Intermediate Hamiltonians for a Coulomb potential with a Gaussian core

In the continuum in three dimensions, H = −½∇² + V(r) in atomic units, with V(r) = −1/r + 2e^(−r²). Bound the lowest level E with ℓ = 0 and with ℓ = 1, by splitting off a solvable Coulomb Hamiltonian H₀ and projecting the rest on N functions. Errors, in brackets, are relative to the binding energy.

Bounds are rounded outwards (lower ones down, upper ones up), and the Sturmians' κ and Z in the safe direction. Errors come from the printed numbers.

Write H = H₀ + W with W > 0. By Cauchy–Schwarz, W ≥ Σ|i⟩(B⁻¹)ᵢⱼ⟨j| for any N functions, where Bᵢⱼ = ⟨i|1/W|j⟩. Bazley takes H₀'s lowest eigenstates, so the levels are bounded below by those of an N×N matrix, but capped at the first level of H₀ that is left out. Ritz's upper bound uses ⟨i|W|j⟩ in place of B⁻¹. Integrals and eigenvalues are enclosed in interval arithmetic, and errors are measured from the middle of a validated node count's interval. The tables give that matrix's lowest eigenvalue, the cap, and the resulting bounds.

For ℓ = 0, −0.2347139 < E < −0.2347138, and the next level is between −0.083574 and −0.083573. The base potential −1.05/r leaves W = 0.05/r + 2e^(−r²). H₀'s levels begin −0.55125, −441/3200 and −49/800, and its first two reduced radial functions are r e^(−21r/20) and (1 − 21r/40)r e^(−21r/40). In the first, ⟨1/W⟩ ≈ 11.66513, whose inverse 0.0857256 replaces ⟨W⟩ ≈ 0.639452. For N = 2, with normalized functions, B ≈ [[11.66513, −13.28154], [−13.28154, 113.3385]] and B⁻¹ ≈ [[0.0989243, 0.0115924], [0.0115924, 0.0101816]].
N | matrix's lowest | cap | lower | Ritz | lower, next level
1 | −0.4655 | −441/3200 | −0.466 (99%) | 0.089 (138%) | −0.1379 (65%)
2 | −0.4527 | −49/800 | −0.453 (93%) | −0.194 (17%) | −0.1273 (52%)
3 | −0.4488 | −441/12800 | −0.449 (91%) | −0.199 (15%) | −0.1264 (51%)
4 | −0.4471 | −0.02205 | −0.448 (91%) | −0.201 (14%) | −0.1261 (51%)
6 | −0.4457 | −9/800 | −0.446 (90%) | −0.203 (14%) | −0.1258 (51%)

The deeper base −2/r, tuned for N = 6, has the levels −2, −0.5 and −2/9. In its lowest state, ⟨1/W⟩ ≈ 0.477131, whose inverse 2.09586 replaces ⟨W⟩ ≈ 3.18550. For N = 2, with normalized functions, B ≈ [[0.477131, −0.278150], [−0.278150, 2.94550]] and B⁻¹ ≈ [[2.21796, 0.209447], [0.209447, 0.359279]].
N | matrix's lowest | cap | lower | Ritz | lower, next level
1 | 0.0959 | −0.5 | −0.500 (113%) | 1.19 (607%) | −0.500 (498%)
2 | −0.23712 | −2/9 | −0.2372 (1.1%) | −0.2295 (2.2%) | −0.223 (167%)
3 | −0.23685 | −1/8 | −0.2369 (0.93%) | −0.2336 (0.47%) | −0.1250 (50%)
4 | −0.23673 | −0.08 | −0.2368 (0.89%) | −0.23383 (0.38%) | −0.08430 (0.87%)
6 | −0.23666 | −2/49 | −0.2367 (0.85%) | −0.23390 (0.35%) | −0.08428 (0.85%)
The cap sets the lower bound on E at N = 1.

Bound Coulomb states are not complete, but the Sturmians Sₙ, which are r e^(−κr) times Laguerre polynomials orthonormal in the weight 1/r, are. With a base −Z/r, they make H₀ + ½κ² diagonal, with entries κ(n + 1) − Z for n = 0, 1, …. Projecting W on Sₙ/r then proves E ≥ −½κ² if that diagonal plus B⁻¹ is positive, and no omitted entry is negative. Any Z ≥ 1 keeps W positive, and Z is taken about as large as the omitted entries allow. The Ritz column uses its own κ, at which −½κ² is its result. For N = 1, κ = 0.701 and Z = 1.39 give the entries −0.689 and 0.012, and B⁻¹ ≈ 0.689432 lifts the first to 0.00043. For N = 2, κ = 0.6906 and Z = 2 give the entries −1.3094, −0.6188 and 0.0718. Then B ≈ [[0.73651035, −0.14187630], [−0.14187630, 0.87533720]], and the sum [[0.0921127, 0.227160], [0.227160, 0.560435]] has determinant 0.000022.
N | κ | Z | lower | Sturmian Ritz | time
1 | 0.701 | 1.39 | −0.246 (4.8%) | −0.186 (21%) | 0.1 s
2 | 0.6906 | 2 | −0.2385 (1.6%) | −0.2317 (1.3%) | 0.3 s
3 | 0.6873 | 2.7 | −0.2362 (0.63%) | −0.2318 (1.2%) | 0.5 s
4 | 0.68592 | 3.4 | −0.23525 (0.23%) | −0.2325 (0.94%) | 0.6 s
6 | 0.68526 | 4.7 | −0.234791 (0.033%) | −0.23425 (0.20%) | 0.9 s
From below, three Sturmians beat the best result with six bound states.

For ℓ = 1, −0.11639458 < E < −0.11639457, and the next level is between −0.05267 and −0.05266. With the base −1.05/r, H₀'s levels begin −441/3200, −49/800 and −441/12800, and its first two reduced radial functions are r²e^(−21r/40) and (1 − 7r/40)r²e^(−7r/20). In the first, ⟨1/W⟩ ≈ 92.3989, whose inverse 0.0108226 replaces ⟨W⟩ ≈ 0.0295899. For N = 2, with normalized functions, B ≈ [[92.3989, −35.2536], [−35.2536, 237.248]] and B⁻¹ ≈ [[0.0114731, 0.00170483], [0.00170483, 0.00446833]].
N | matrix's lowest | cap | lower | Ritz | lower, next level
1 | −0.1270 | −49/800 | −0.127 (9.1%) | −0.1082 (7.0%) | −0.0613 (16%)
2 | −0.12638 | −441/12800 | −0.1264 (8.6%) | −0.1108 (4.8%) | −0.0568 (7.9%)
3 | −0.12618 | −0.02205 | −0.1262 (8.4%) | −0.1114 (4.3%) | −0.0565 (7.3%)
4 | −0.12609 | −49/3200 | −0.1261 (8.3%) | −0.1116 (4.1%) | −0.0564 (7.1%)
6 | −0.12601 | −441/51200 | −0.1261 (8.3%) | −0.1118 (3.9%) | −0.0563 (6.9%)

The deeper base −3.7/r, tuned for N = 6, has the levels −1.71125, −1369/1800 and −0.4278125. In its lowest state, ⟨1/W⟩ ≈ 0.446680, whose inverse 2.23874 replaces ⟨W⟩ ≈ 3.03818. For N = 2, with normalized functions, B ≈ [[0.4466803, −0.1926473], [−0.1926473, 1.243075]] and B⁻¹ ≈ [[2.39909, 0.371803], [0.371803, 0.862077]].
N | matrix's lowest | cap | lower | Ritz | lower, next level
1 | 0.5275 | −1369/1800 | −0.761 (554%) | 1.33 (1240%) | −0.761 (1340%)
2 | −0.0788 | −0.4278125 | −0.428 (268%) | −0.054 (54%) | −0.428 (713%)
3 | −0.11519 | −0.2738 | −0.274 (135%) | −0.1142 (1.9%) | −0.274 (420%)
4 | −0.11639934 | −1369/7200 | −0.191 (64%) | −0.116363 (0.027%) | −0.191 (263%)
6 | −0.11640422 | −0.106953 | −0.1164043 (0.0084%) | −0.116383 (0.0099%) | −0.1070 (103%)
The cap sets the lower bound on E at N = 1, 2, 3 and 4.

With Sturmians, the entries are κ(n + 2) − Z. For N = 1, κ = 0.4859 and Z = 1.45 give the entries −0.4782 and 0.0077, and B⁻¹ ≈ 0.478404 lifts the first to 0.00020. For N = 2, κ = 0.4835 and Z = 1.93 give the entries −0.963, −0.4795 and 0.004. Then B ≈ [[1.0358283, −0.052547853], [−0.052547853, 1.0032947]], and the sum [[0.00498291, 0.0506984], [0.0506984, 0.519871]] has determinant 0.000020.
N | κ | Z | lower | Sturmian Ritz | time
1 | 0.4859 | 1.45 | −0.1181 (1.5%) | −0.1132 (2.7%) | 80 ms
2 | 0.4835 | 1.93 | −0.11689 (0.43%) | −0.1150 (1.2%) | 0.2 s
3 | 0.48286 | 2.4 | −0.11658 (0.16%) | −0.11577 (0.54%) | 0.4 s
4 | 0.48268 | 2.8 | −0.116490 (0.082%) | −0.11614 (0.22%) | 0.7 s
6 | 0.482545 | 3.8 | −0.116425 (0.026%) | −0.116348 (0.040%) | 1.1 s
From below, these Sturmians don't beat the best result with six bound states.